Young-diagram inequalities for the SU(4) bond-alternating chain

For each n ∈ ℤ, the sites aₙ and bₙ have four states (colours), P swaps two sites, and

H = Σₙ [P(aₙ, bₙ) + 2 P(bₙ, aₙ₊₁)].

Bound the ground-state energy per cell, e, in exact rationals.

Bounds and percentage ranges are rounded outwards (lower ends down, upper ends up), but values after ≈ are rounded to the nearest. The gap and percentages come from the printed bounds.

Averaged over n, let x = ⟨P(aₙ, bₙ)⟩ and y = ⟨P(bₙ, aₙ₊₁)⟩, so that e = x + 2y. A block here is two groups of sites, with one coupling inside each and one between them. The sum P(A) of all swaps in a group equals Σ(column − row) over the boxes of its Young diagram, which has at most four rows and is written by row lengths. The swaps across are P(A; B) = P(A ∪ B) − P(A) − P(B), and α⊗β → γ gives the diagrams of A, B and A ∪ B. A block's lowest level, averaged over its images under the lattice's symmetries, is a linear inequality on the means, and a linear program combines these.

Single bonds give x ≥ −1 and y ≥ −1, so e ≥ −1 − 2 = −3. Such blocks of three, four, five or six gain nothing in x and y alone.

Bring in the uncoupled p = ⟨P(aₙ, aₙ₊₁) + P(bₙ, bₙ₊₁)⟩/2, which must cancel in the end:
- 2P(a₁, a₂; b₁) − P(a₁, a₂) is least for [11]⊗[1] → [111], at 2(−3 + 1) − (−1) = −3, tied with [2]⊗[1] → [21], so 2x + 2y − p ≥ −3.
- P(a₁, b₁, b₂, a₃; a₂) is least for [211]⊗[1] → [2111], at −5 + 2 = −3, so x + y + 2p ≥ −3.
Then e = (2/5)(2x + 2y − p) + (1/5)(x + y + 2p) + y ≥ −6/5 − 3/5 − 1 = −14/5 = −2.8. An optimal point is x = −4/5, y = −1, p = −3/5.

Bring in the uncoupled q = ⟨P(aₙ, bₙ₊₁)⟩, r = ⟨P(bₙ, aₙ₊₂)⟩ and t = ⟨P(aₙ, aₙ₊₂) + P(bₙ, bₙ₊₂)⟩/2, which must cancel in the end:
- 2P(a₂, b₂, a₃, b₃; b₁, a₄) + 3P(a₂, b₂, a₃, b₃) is least for [1111]⊗[11] → [2211], at 2(−5 + 6 + 1) + 3×(−6) = −14, tied with [1111]⊗[2] → [3111] and [211]⊗[2] → [2211], so 6x + 7y + 10p + 3q + 4r + 4t ≥ −14.
- 3P(a₁, b₁, a₃; a₂) − P(a₁, b₁, a₃) is least for [111]⊗[1] → [1111], at 3(−6 + 3) − (−3) = −6, tied with [21]⊗[1] → [211] and [3]⊗[1] → [31], so −x + 3y + 6p − r − t ≥ −6.
- 2P(a₁, b₂; b₁) − P(a₁, b₂) is least for [11]⊗[1] → [111], at 2(−3 + 1) − (−1) = −3, tied with [2]⊗[1] → [21], so 2x + 2p − q ≥ −3.
Then e = (5/11)(2x + 2y − p) + (1/88)(6x + 7y + 10p + 3q + 4r + 4t) + (1/22)(−x + 3y + 6p − r − t) + (3/88)(2x + 2p − q) + (7/8)y ≥ −15/11 − 7/44 − 3/11 − 9/88 − 7/8 = −61/22 ≈ −2.7727. An optimal point is x = −17/22, y = −1, p = −6/11, q = 4/11, r = −3/22, t = 7/11.

All two-group blocks of up to six among seven consecutive sites (ordered a₁, b₁, a₂, …), with 9 unknowns, stay at −61/22. The uncoupled p, q, r and t were picked with hindsight, by trying subsets of the means in this program's certificate.

From above, take products of antisymmetrized blocks. A swap is −1 inside one, and between blocks its mean is the chance of equal colours. Periods of 1, 2, 3 and 4 cells were searched.
- Single sites, repeated every cell: give colour 1 to a₁ and colour 2 to b₁. Then x = 0 and y = 0, so e ≤ 0.
- Pairs, repeated every two cells: antisymmetrize b₁a₂ in colours {1, 2} and b₂a₃ in colours {3, 4}. Then x = 0 and y = −1, so e ≤ −2.
- Up to four sites, repeated every two cells: antisymmetrize b₁a₂b₂a₃ in a singlet. Then x = (1/4 − 1)/2 = −3/8 and y = −1, so e ≤ −19/8 = −2.375.

Numerically, weighted clusters of 8 sites certify e ≥ −2.644 (1 s), and a matrix-product state of bond dimension 32 certifies e ≤ −2.540 (2 s). The gap between the rational bounds −61/22 and −19/8 is 0.398, about 12% of the best upper bound's depth below the infinite-temperature energy of 0.75. By the numerical bounds, the rational lower bound's own error is 32 to 59% of that gap.

The matrix-product state has x = −0.658, y = −0.941, p = −0.370, q = 0.377, r = −0.121 and t = 0.385 (uncertified). Its excess over −61/22, which includes its own error, is the sum of each inequality's slack times its multiplier:

inequality | slack | multiplier | product
2x + 2y − p ≥ −3 | 0.172 | 5/11 | 0.078
6x + 7y + 10p + 3q + 4r + 4t ≥ −14 | 1.952 | 1/88 | 0.022
−x + 3y + 6p − r − t ≥ −6 | 1.351 | 1/22 | 0.061
2x + 2p − q ≥ −3 | 0.567 | 3/88 | 0.019
y ≥ −1 | 0.059 | 7/8 | 0.052

These products, from the rounded means, add up to 0.232.